Is Seidl's plan optimal for three electrons with a softened Coulomb repulsion?

On a continuous line, the unit cells from x = 0 to 11 have constant densities ρ = A 0.15, B 0.2, C 0.3, D 0.45, E 0.65, F 0.4, G 0.3, H 0.2, J 0.15, K 0.1, L 0.1. Pairs at distance d repel with w = 1/√(d² + 9). V is the least mean repulsion of any plan, a joint distribution of the 3 positions with density ρ.

Bounds on V are rounded outwards (lower ones down, upper ones up), and percentages come from the printed numbers. Numbers after “at least” are rounded down, and those after “within” up, as is the constant κ.

With ∫xρ = 14.55 and ∫x²ρ = 88.20, the mean d² of a pair is at most (88.20 − 211.7/3) ≈ 17.6, which would need a fixed centre of mass. As w is falling and convex in d², V ≥ 0.581.

The running totals of ρ are 0.15, 0.35, 0.65, 1.1, 1.75, 2.15, 2.45, 2.65, 2.8, 2.9, 3. Seidl's plan puts particles where they reach t, t + 1 and t + 2, for t uniform in (0, 1), moving linearly through
t | positions | repulsion, at the unrounded positions
0 | 0, 3.78, 5.63 | 0.648
0.1 | 0.67, 4, 5.88 | 0.672
0.15 | 1, 4.08, 6 | 0.685
0.35 | 2, 4.38, 6.67 | 0.706
0.45 | 2.33, 4.54, 7 | 0.707
0.65 | 3, 4.85, 8 | 0.685
0.75 | 3.22, 5, 8.67 | 0.659
0.8 | 3.33, 5.13, 9 | 0.646
0.9 | 3.56, 5.38, 10 | 0.607
1 | 3.78, 5.63, 11 | 0.574
Integrating over t gives V ≤ 0.6701491. The plan would be optimal if w were convex in d, but w is concave below d ≈ 2.12. The tangent at d = 3.82 stays under w down to 0, and using it on that stretch makes w convex and gives V ≥ 0.6565317. The two differ because neighbours come within 1.78.

A plan on cell centres becomes a continuous one, with the same distances, when all particles slide together across their cells. This one gives V ≤ 0.6742:
probability | cells | d | repulsion, rounded
0.15 | AEG | 4, 6, 2 | 0.20000 + 0.14907 + 0.27735 = 0.62642
0.05 | BEG | 3, 5, 2 | 0.23570 + 0.17150 + 0.27735 = 0.68455
0.15 | BFF | 4, 4, 0 | 0.20000 + 0.20000 + 0.33333 = 0.73333
0.1 | CEG | 2, 4, 2 | 0.27735 + 0.20000 + 0.27735 = 0.75470
0.1 | CEH | 2, 5, 3 | 0.27735 + 0.17150 + 0.23570 = 0.68455
0.1 | CEJ | 2, 6, 4 | 0.27735 + 0.14907 + 0.20000 = 0.62642
0.1 | DDH | 0, 4, 4 | 0.33333 + 0.20000 + 0.20000 = 0.73333
0.05 | DEJ | 1, 5, 4 | 0.31623 + 0.17150 + 0.20000 = 0.68773
0.1 | DEK | 1, 6, 5 | 0.31623 + 0.14907 + 0.17150 = 0.63680
0.1 | DFL | 2, 7, 5 | 0.27735 + 0.13131 + 0.17150 = 0.58016

For a lower bound, take any plan and round each coordinate up or down at random, independently and without bias, to a mesh of spacing h. That adds a variance of h²/6 on average, so if w″ ≤ κ the repulsion rises by at most κh²/6 for each pair, or κh²/2 in all. Here w″ peaks at d² = 13.5, and κ = 0.0075 suffices. Whatever the plan, each cell's weight goes equally to its ends, giving node occupations m. So for any potential u on the nodes, the rounded plan costs at least the mesh bound, Σmu + min(repulsion − Σu), minimized over all their configurations. For h = 1, with an optimal u rounded:
x = 0, 1, 2, 3, 4, 5, 6, 7, 8, 9, 10, 11: m = 0.075, 0.175, 0.25, 0.375, 0.55, 0.525, 0.35, 0.25, 0.175, 0.125, 0.1, 0.05; u = 0.0506, 0.1088, 0.1734, 0.2435, 0.2951, 0.2978, 0.2786, 0.2112, 0.1411, 0.083, 0.0367, 0
Rounded down, Σmu is 0.66519 and the minimum is 0.00203, with particles at 4, 4 and 8.

Finer meshes, with upper bounds from sliding plans across cells of side h (the best of which stands for V in gap/V), give
h | nodes | mesh bound | κh²/2, rounded up | V ≥ | V ≤ | gap/V | time
1 | 12 | 0.6672 | 0.0038 | 0.6634 | 0.6742 | 1.6% | 0.01 s
1/2 | 23 | 0.66874 | 0.00094 | 0.66780 | 0.67051 | 0.40% | 0.02 s
1/4 | 45 | 0.66924 | 0.00024 | 0.66900 | 0.66957 | 0.085% | 0.04 s
1/8 | 89 | 0.669319 | 0.000059 | 0.669260 | 0.669411 | 0.023% | 0.1 s
1/16 | 177 | 0.669344 | 0.000015 | 0.669329 | 0.669365 | 0.0054% | 0.6 s
1/32 | 353 | 0.6693488 | 0.0000037 | 0.6693451 | 0.6693546 | 0.0014% | 5 s

In the finest mesh plan, particles can coincide, and the centre of mass has variance 0.83, against 1.0 in Seidl's. A particle's mean distance to its nearest neighbour, by its cell, is (uncertified)
cell | A | B | C | D | E | F | G | H | J | K | L
Seidl's plan | 3.44 | 2.73 | 2.12 | 1.82 | 2.05 | 1.84 | 2.19 | 2.81 | 3.53 | 4.25 | 5.00
mesh plan | 3.61 | 3.11 | 2.21 | 1.17 | 2.04 | 1.44 | 2.12 | 3.17 | 3.66 | 4.38 | 5.12

The best of these bounds are 0.6693451 ≤ V ≤ 0.6693546, so Seidl's plan is too high by at least 0.11%. Changing the range in w = 1/√(d² + s), and taking the better of the mesh h = 1/16 and the bounds from Seidl's plan:
s | V ≥ | V ≤ | Seidl's plan | which is
1 | 0.9435 | 0.9436 | 0.9436 | optimal, as the tangent at d = 1.28 leaves w unchanged at all its distances
4 | 0.799439 | 0.799491 | 0.799491 | within 0.0066%, but not proved optimal
25 | 0.48602 | 0.48605 | 0.49045 | too high by at least 0.90%
81 | 0.306144 | 0.306149 | 0.308356 | too high by at least 0.72%